⁹Be in the p3/2–p1/2 shell model with a surface delta force, spin 7/2

⁹Be is modelled as two protons and three neutrons outside an inert ⁴He core, in the finite basis of the orbits 0p3/2 and 0p1/2 at ε = 0 and 3 MeV. They interact only through the surface delta force −4πA δ(Ω₁₂), with all radial integrals set to 1 and A = 2 MeV. Bound E, the lowest of the 9 levels with spin I = 7/2.

After allowing for any numerical error, bounds are rounded outwards (lower ones down, upper ones up). Gaps come from the printed numbers, and each set of other percentages is rounded to sum to 100%, counting any unlisted rest.

Diagonal elements of the interaction V, in MeV:
p3/2–p3/2, J = 0…3: −4.00, −2.40, −0.80, −2.40
p3/2–p1/2, J = 1, 2: −4.00, −2.40 (T = 0) and 0, −1.60 (T = 1)
p1/2–p1/2, J = 0, 1: −2.00, −2.00
Between J = 0 pairs in p3/2, p1/2, V ≈ [−4.00, −2.83; −2.83, −2.00].

Average over all determinants of protons (p3/2)², neutrons (p3/2)³. Pair counts times means of the unrounded V, isospin 0 then 1, are 3.75·(−2.400) + 6.25·(−1.333) for p3/2–p3/2. With Σε = 0, this centroid, taken without regard to spin, is −17.33.

H is the sum over 10 pairs of V + (ε₁ + ε₂)/4, whose lowest eigenvalues, with their (J, T), are at least −5.577 (0, 1), −5.528 (1, 0), −2.401 (3, 0) and −1.957 (2, 1). So E ≥ 10·(−5.577) ≥ −55.77. By Sasaki's bound one pair state holds at most (5 − 1)/2 = 2 pairs, so filling the multiplets gives E ≥ 6·(−5.577) + 4·(−5.528) ≥ −55.58.

Minimizing ⟨H⟩ over two-body density matrices that obey necessary conditions gives a lower bound. Coupled to good angular momentum, the matrix has 15 entries, with ⟨I²⟩ = 63/4 (which fixes the spin only on average) and ⟨T²⟩ ≥ 3/4. D, Q and G require ⟨O†O⟩ ≥ 0 for O = aa, a†a† and a†a, and T1 and T2 require ⟨O†O + OO†⟩ ≥ 0 for a†a†a† and a†a†a, in blocks labelled by the rank and isospin of O. Where a row's optimum clearly violates a block not yet imposed, one is named.
conditions | blocks, largest size | E ≥ | gap | violated eigenvalue | time
D | 6, 3 | −33.89 | 253% | G(1, 0): −0.56 | 20 ms
DQ | 12, 3 | −33.89 | 253% | G(1, 0): −0.56 | 10 ms
DG | 14, 4 | −22.82 | 68% | T2(1/2, 1/2): −0.16 | 20 ms
DQG | 20, 4 | −22.82 | 68% | T2(1/2, 1/2): −0.16 | 20 ms
+T1 | 27, 5 | −20.71 | 33% | T2(1/2, 1/2): −0.14 | 20 ms
+T2 | 36, 17 | −19.69 | 16% | – | 50 ms
From above, diagonalization (11 states, 10 ms) gives −18.72. So −19.69 ≤ E ≤ −18.72 MeV, with the lower bound from the +T2 row, whose own certificate isn't printed. Gaps to that upper bound are shares of 6.00 MeV, the depth of V's lowest eigenvalue.

In the trial state, the DQG certificate's squares make up its gap of 4.10 MeV (G 65%, D 35%). Of its 8 G blocks, these matter most. Listed, from unrounded values, are the lowest eigenvalue at the DQ optimum, the MeV lost if the block is dropped, its squares' value in the trial state, and the main transitions in its leading square.
block | eigenvalue | loss | value | transitions
(1, 0) | −0.56 | 1.9 | 1.25 | 57% p1/2→p3/2, 22% p1/2→p1/2, 17% p3/2→p1/2
(1, 1) | −0.34 | 0.64 | 1.40 | 57% p3/2→p3/2, 32% p1/2→p3/2, 9% p3/2→p1/2

The orbits' occupations (uncertified), and the number of pairs in the fullest J = 0 isotriplet:
optimum | p3/2 | p1/2 | pairs
DQ | 3.76 | 1.24 | 3.86
DQG | 3.99 | 1.01 | 1.54
+T1 | 4.20 | 0.80 | 1.27
+T2 | 4.25 | 0.75 | 0.75
diagonalization | 4.28 | 0.72 | 0.71

With ⟨H⟩ ≤ −18.72 added, the last rung proves that the lowest state has, on average, 3.49 to 4.87 nucleons in p3/2 and 0.13 to 1.51 in p1/2. So p3/2 holds at least 0.13 fewer than the 5 of simple filling.